Choosing moments to bound the energy of the dianion of s-indacene in the Hubbard model

The neutral parent is C₁₂H₈, with the SMILES C1=CC2=CC3=CC=CC3=CC2=C1. Its 12 carbons, numbered in that order, have one π orbital each, and the 14 bonds are 1–2–…–12, 1–12, 3–11 and 5–9. The Hamiltonian is H = −t Σ hᵢⱼ + U Σ nᵢ↑nᵢ↓, where hᵢⱼ = Σσ (c†ᵢσ cⱼσ + h.c.) hops along a bond. Here t = 1 and U = 6, so energies are in units of t.

E₀ is the lowest energy of this finite lattice model with 14 π electrons. Which of 11 families of constraints raise a lower bound on it most cheaply?

Bounds are rounded outwards (lower ones down, upper ones up), and in the table of candidates, shares between 1.5% and 2% are rounded down. Unless stated otherwise, gaps and percentages come from the printed numbers.

The Hückel levels are −2.438, −2, −1.303, −1.139, −0.618 (twice), 0, 0.820, 1.618 (twice), 1.757 and 2.303, so 14 free electrons close a shell below a gap of 0.820, at a total of −16.23. With the interaction, the best determinant found, which breaks spin symmetry with |n↑ − n↓| up to 0.85, gives E₀ ≤ 5.557, and a Lanczos vector of spin 0 over 627,264 determinants gives E₀ ≤ 3.122. Their difference, 2.435, serves as the correlation energy.

A ground state makes the matrix ⟨A†B⟩ positive semidefinite for A, B in any list of operators, and has ⟨A†(Σnᵢ − 14)⟩ = 0, so the least ⟨H⟩ under these conditions is a lower bound. The first list has 1, cᵢσ, nᵢ, nᵢ↑nᵢ↓, cᵢ↑cᵢ↓, the spins Sᵢ and their adjoints. Averaging over spin rotations and the four permutations of the atoms that preserve H leaves 147 unknown moments, and the bound is −4.232. No state has the optimal moments found. They make atom 3 empty, single and double with probabilities p₀ = 0.000, p₁ = 0.894 and p₂ = 0.106, for which Cauchy–Schwarz limits √(⟨h₂₃⟩² + ⟨h₃₄⟩² + ⟨h₃,₁₁⟩²) to √(8p₁)(√p₀ + √p₂) = 0.87, yet they have √(1.083² + 1.190² + 0.936²) = 1.86.

At atom 3 the equations of motion are
  [c₃↑, H] = −c₂↑ − c₄↑ − c₁₁↑ + 6n₃↓c₃↑,
  [n₃↓c₃↑, H] = 6n₃↓c₃↑ − (n₃↓c₂↑ − S⁻₃c₂↓ + c†₂↓c₃↑c₃↓) − (n₃↓c₄↑ − S⁻₃c₄↓ + c†₄↓c₃↑c₃↓) − (n₃↓c₁₁↑ − S⁻₃c₁₁↓ + c†₁₁↓c₃↑c₃↓).
They suggest some of these 11 candidates, each taken together with adjoints, spin-rotated images and i ↔ j:
- Hubbard operators: nᵢ↓cᵢ↑ on the 12 atoms
- spin-flip hops: c†ᵢ↑cⱼ↓ on the 14 bonds
- singlet pairs: cᵢ↑cⱼ↓ − cᵢ↓cⱼ↑ on the 14 bonds
- spin-dressed electrons: Sᶻᵢcⱼ↑ + S⁻ᵢcⱼ↓ on the 14 bonds
- pair-dressed holes: c†ⱼ↓cᵢ↑cᵢ↓ on the 14 bonds
- spin-3/2 operators: S⁺ᵢcⱼ↓ on the 14 bonds
- electron triples: cᵢ↑cᵢ↓cⱼ↑ on the 14 bonds
- distant spin dressings: Sᶻᵢcₖ↑ + S⁻ᵢcₖ↓ on the 20 pairs i, k two bonds apart
- distant pair dressings: c†ₖ↓cᵢ↑cᵢ↓ on the 20 pairs i, k two bonds apart
- two-site density matrices: ρ ⪰ 0 on the 14 bonds
- three-site density matrices: ρ ⪰ 0 on the 20 connected triples

Each round tries every candidate left. The table gives the share of the remaining gap that it closes, and in brackets the moments that it adds. Of those that close at least 2% and a third of the round's largest share, the best per added moment is kept. A row ends when its family is kept. We stop after six rounds. Figures for sets whose bounds aren't printed use unrounded values.

candidate | round 1 | round 2 | round 3 | round 4 | round 5 | round 6
Hubbard operators | 77% (55) | 70% (44)
spin-flip hops | 0% (99) | 23% (92) | 3% (92) | 0.1% (82) | 0% (70) | 0.2% (58)
singlet pairs | 29% (71) | 22% (64) | 0% (64) | 0% (64) | 1% (48) | <0.1% (48)
spin-dressed electrons | 0% (178) | 36% (167) | 44% (237)
pair-dressed holes | 44% (170) | 22% (163) | 5% (233) | 7% (379) | 8% (321) | 11% (509)
spin-3/2 operators | 0% (125) | 3% (117) | 0.1% (117) | 1% (79) | 0% (79) | <0.1% (55)
electron triples | 0% (125) | <0.1% (117) | 0% (117) | 0% (111) | 0.3% (79) | 0.1% (79)
distant spin dressings | 0% (309) | 16% (309) | 24% (384) | 26% (595) | 24% (575)
distant pair dressings | 2% (292) | 4% (292) | 1.5% (382) | 7% (594) | 6% (564) | 8% (815)
two-site density matrices | 39% (11)
three-site density matrices | 73% (383) | 56% (372) | 35% (356) | 24% (298)

round | added | moments | largest block | seconds for the kept set | E₀ ≥ | gap/correlation energy
1 | two-site density matrices | 158 | 8 | 0.2 | −1.372 | 185%
2 | Hubbard operators | 202 | 8 | 0.3 | 1.758 | 56%
3 | spin-dressed electrons | 439 | 15 | 0.6 | 2.364 | 31%
4 | three-site density matrices | 737 | 15 | 2.1 | 2.548 | 24%
5 | distant spin dressings | 1312 | 25 | 6.0 | 2.683 | 18%
6 | pair-dressed holes | 1821 | 32 | 12 | 2.730 | 16%

The spin-dressed electrons work together with the two-site density matrices: they raise the bound by under 0.001 in round 1, but by 1.597 in round 2. Once the Hubbard operators are in, the gain from three-site density matrices falls from 2.519 to 0.471. Leaving one family out of the final set multiplies its gap by 1.00 (two-site density matrices), 2.2 (Hubbard operators), 1.63 (spin-dressed electrons), 1.27 (three-site density matrices), 1.35 (distant spin dressings) and 1.12 (pair-dressed holes).

Here are some uncertified moments of the optima found, beside the symmetry-averaged trial state's. Some spin correlations are left out.

moment | round 1 | round 2 | round 6 | trial state
⟨n₁⟩ | 1.202 | 1.150 | 1.156 | 1.159
⟨n₂⟩ | 1.216 | 1.152 | 1.173 | 1.188
⟨n₃⟩ | 1.122 | 1.204 | 1.181 | 1.174
⟨n₄⟩ | 1.122 | 1.137 | 1.136 | 1.117
⟨n₁↑n₁↓⟩ | 0.250 | 0.195 | 0.202 | 0.208
⟨n₂↑n₂↓⟩ | 0.251 | 0.194 | 0.213 | 0.230
⟨n₃↑n₃↓⟩ | 0.156 | 0.252 | 0.234 | 0.232
⟨n₄↑n₄↓⟩ | 0.149 | 0.167 | 0.171 | 0.158
⟨h₁₂⟩ | 1.229 | 1.033 | 0.965 | 0.989
⟨h₂₃⟩ | 1.131 | 0.961 | 0.925 | 0.921
⟨h₃₄⟩ | 1.067 | 0.902 | 0.840 | 0.801
⟨h₃,₁₁⟩ | 1.108 | 0.850 | 0.775 | 0.762
⟨S₁·S₂⟩ | – | – | −0.290 | −0.290
⟨S₂·S₃⟩ | – | – | −0.226 | −0.229
⟨S₃·S₄⟩ | – | – | −0.209 | −0.211
⟨S₃·S₁₁⟩ | – | – | −0.135 | −0.136

The mean occupations per one-electron orbital, each rounded on its own, are:

level | round 1 | round 2 | round 6 | trial state
−2.438 | 1.956 | 1.937 | 1.846 | 1.839
−2.000 | 1.980 | 1.976 | 1.844 | 1.819
−1.303 | 1.996 | 1.860 | 1.808 | 1.744
−1.139 | 1.985 | 1.954 | 1.839 | 1.794
−0.618 | 1.994 | 1.690 | 1.802 | 1.805
0.000 | 1.999 | 1.299 | 1.438 | 1.668
0.820 | 0.040 | 0.711 | 0.521 | 0.460
1.618 | 0.016 | 0.277 | 0.298 | 0.279
1.757 | 0.019 | 0.198 | 0.282 | 0.273
2.303 | 0.005 | 0.130 | 0.222 | 0.236

With the multipliers checked in interval arithmetic, the families kept give 2.730 ≤ E₀ ≤ 3.122. For other values of U, here is the bracket with the first list and Hubbard operators, and the share of it that one more family closes.

U | 1 | 2 | 4 | 8 | 16
E₀ ≤ | −12.299 | −8.697 | −2.354 | 8.064 | 25.716
E₀ ≥ | −12.444 | −9.171 | −3.530 | 6.083 | 23.254
spin-flip hops | 0% | 0% | 0% | 0% | 0%
singlet pairs | 0% | 0% | 0% | 0% | 0%
spin-dressed electrons | 54% | 56% | 55% | 55% | 55%
pair-dressed holes | 7% | 5% | 3% | 3% | 2%
spin-3/2 operators | 0% | 0% | 0% | 0% | 0%
electron triples | 0% | 0% | 0% | 0% | 0%
distant spin dressings | 44% | 42% | 36% | 34% | 31%
distant pair dressings | 12% | 9% | 6% | 4% | 2%
two-site density matrices | 0% | 0% | 7% | 28% | 51%
three-site density matrices | 17% | 25% | 38% | 53% | 67%